Lower bounds from smaller clusters, for charges (+1, −3, +4, −2) of masses (3, 3, 1, 1) in a plane

Four point charges move in a continuous plane, with H = Σ pᵢ²/2mᵢ + Σᵢ<ⱼ qᵢqⱼ/rᵢⱼ and ħ = 1. Particles 1 to 4 have charges +1, −3, +4, −2 and masses 3, 3, 1, 1. E is the bottom of the spectrum, at zero total momentum. Labels such as 12 name groups of particles. Bound E by splitting H.

Bounds are rounded outwards (lower ones down, upper ones up), with each ν in the sums over pairs rounded down. Gaps, and percentages of them, come from the printed numbers.

If H is split into pieces, E is at least the sum of their ground energies. An attraction −g/r with kinetic energy νk²/2, where the momentum k is conjugate to the separation, has the ground energy −2g²/ν. An isolated pair has ν = 1/mᵢ + 1/mⱼ:
attracting pairs | g | ν | energy alone
12 | 3 | 2/3 | −27
14 | 2 | 4/3 | −6
23 | 12 | 4/3 | −216
34 | 8 | 2 | −64

Drop the repulsions (13, 24) and divide each particle's kinetic energy equally among its attractions. Rounded down, the pairs get ν₁₂ = 1/3; ν₁₄ = ν₂₃ = 2/3; ν₃₄ = 1, so E ≥ −2[9/(1/3) + 4/(2/3) + 144/(2/3) + 64/1] = −626.00. Better, particle 1 gives 0.8 to 12 and 0.2 to 14; 2 gives 0.16 to 12 and 0.84 to 23; 3 gives all to 23; 4 gives 0.15 to 14 and 0.85 to 34. Then ν₁₂ = 0.32; ν₁₄ = 0.2166; ν₂₃ = 1.28; ν₃₄ = 0.85, and E ≥ −2[9/0.32 + 4/0.2166 + 144/1.28 + 64/0.85] ≥ −468.78.

At zero total momentum p₁ can be eliminated, and any combination Σcₙpₙ with cⱼ − cᵢ = 1 (and c₁ = 0) is conjugate to the separation of i and j. A semidefinite program picks
k₁₂ = p₂ + 0.887p₃ + 0.712p₄, ν₁₂ = 0.478
k₁₄ = 0.433p₂ + 0.478p₃ + p₄, ν₁₄ = 0.409
k₂₃ = −0.257p₂ + 0.743p₃ + 0.166p₄, ν₂₃ = 1.269
k₃₄ = −0.136p₂ − 0.333p₃ + 0.667p₄, ν₃₄ = 1.449
To three decimals, Σνk² is 0.665p₂² + 1.331p₃² + 1.331p₄² + 0.664p₂·p₃ + 0.664p₂·p₄ + 0.664p₃·p₄, and twice the kinetic energy is 0.667p₂² + 1.333p₃² + 1.333p₄² + 0.667p₂·p₃ + 0.667p₂·p₄ + 0.667p₃·p₄. Unrounded, the latter minus the former is positive semidefinite. So E ≥ −2[9/0.478 + 4/0.409 + 144/1.269 + 64/1.449] ≥ −372.51.

A triple can also keep part of a repulsion. Each takes a positive part of the kinetic form, which fixes its three ν (rounded here, with their shares of the isolated values; the rest of each is spent in triples that lack that pair). Its energy is at least inf (hφ)/φ for its Hamiltonian h and any φ > 0 (Barta). Here log φ is a polynomial of 255 terms in compactified distances, and Bernstein expansions verify the infimum. With optimized shares:
123: potential −3/r₁₂ − 4.08/r₂₃ + 3.2/r₁₃, with ν₁₂ = 0.4263 (64%), ν₂₃ = 0.4512 (34%), ν₁₃ = 0.3163 (24%). Its pair 23 alone would have −73.79, and the triple is above −74.458.
234: potential −7.92/r₂₃ − 7.12/r₃₄ + 6/r₂₄, with ν₂₃ = 0.8820 (66%), ν₃₄ = 1.4943 (75%), ν₂₄ = 0.7148 (54%). Its pair 23 alone would have −142.2, and the triple is above −149.868.
134: potential −2/r₁₄ − 0.88/r₃₄ + 0.8/r₁₃, with ν₁₄ = 0.9270 (70%), ν₃₄ = 0.4189 (21%), ν₁₃ = 0.1472 (11%). Its pair 14 alone would have −8.630, and the triple is above −10.227.
No attraction goes to 124. So E ≥ −74.458 − 149.868 − 10.227 ≥ −234.56.

From above, 200 correlated Gaussians give E ≤ −228.67, in ball arithmetic. Relative to that energy:
pieces | E ≥ | gap | seconds
pairs, equal shares | −626.00 | 174% | –
pairs, tuned shares | −468.78 | 105% | –
pairs, mixed momenta | −372.51 | 63% | 0.04
triples | −234.56 | 2.6% | 140
Thus −234.56 ≤ E ≤ −228.67, from the row for triples. Triples close 96% of the gap that pairs leave.

The rest is uncertified. The triples' own trial energies add up to −232.88, so up to about 29% of their gap comes from bounding them, and the rest from the splitting. With the repulsions dropped, the best triples would give about −363. In the Gaussian state the repulsion is 18.9 (13) and 42.4 (24), or 43% of the pairs' gap of 143.84. Each triple's mean in that state exceeds its bound. The last column is the loss, relative to |E|, of the best splitting without that triple and its copies.
triple | mean | excess, over all copies | loss without it
123 | −72.106 | 2.352 | 11%
234 | −147.905 | 1.963 | 32%
134 | −8.667 | 1.560 | 1.7%

The relaxations' optimal ⟨1/r⟩, beside the Gaussian state's:
pairs | coupling | pairs' optimum | triples' optimum | Gaussians
12 | −3 | 25.1 | 7.5 | 5.17
13 | +4 | dropped | 5.4 | 4.72
14 | −2 | 19.6 | 8.0 | 6.01
23 | −12 | 37.8 | 35 | 35.4
24 | +6 | dropped | 7.4 | 7.06
34 | −8 | 22.1 | 9.4 | 8.23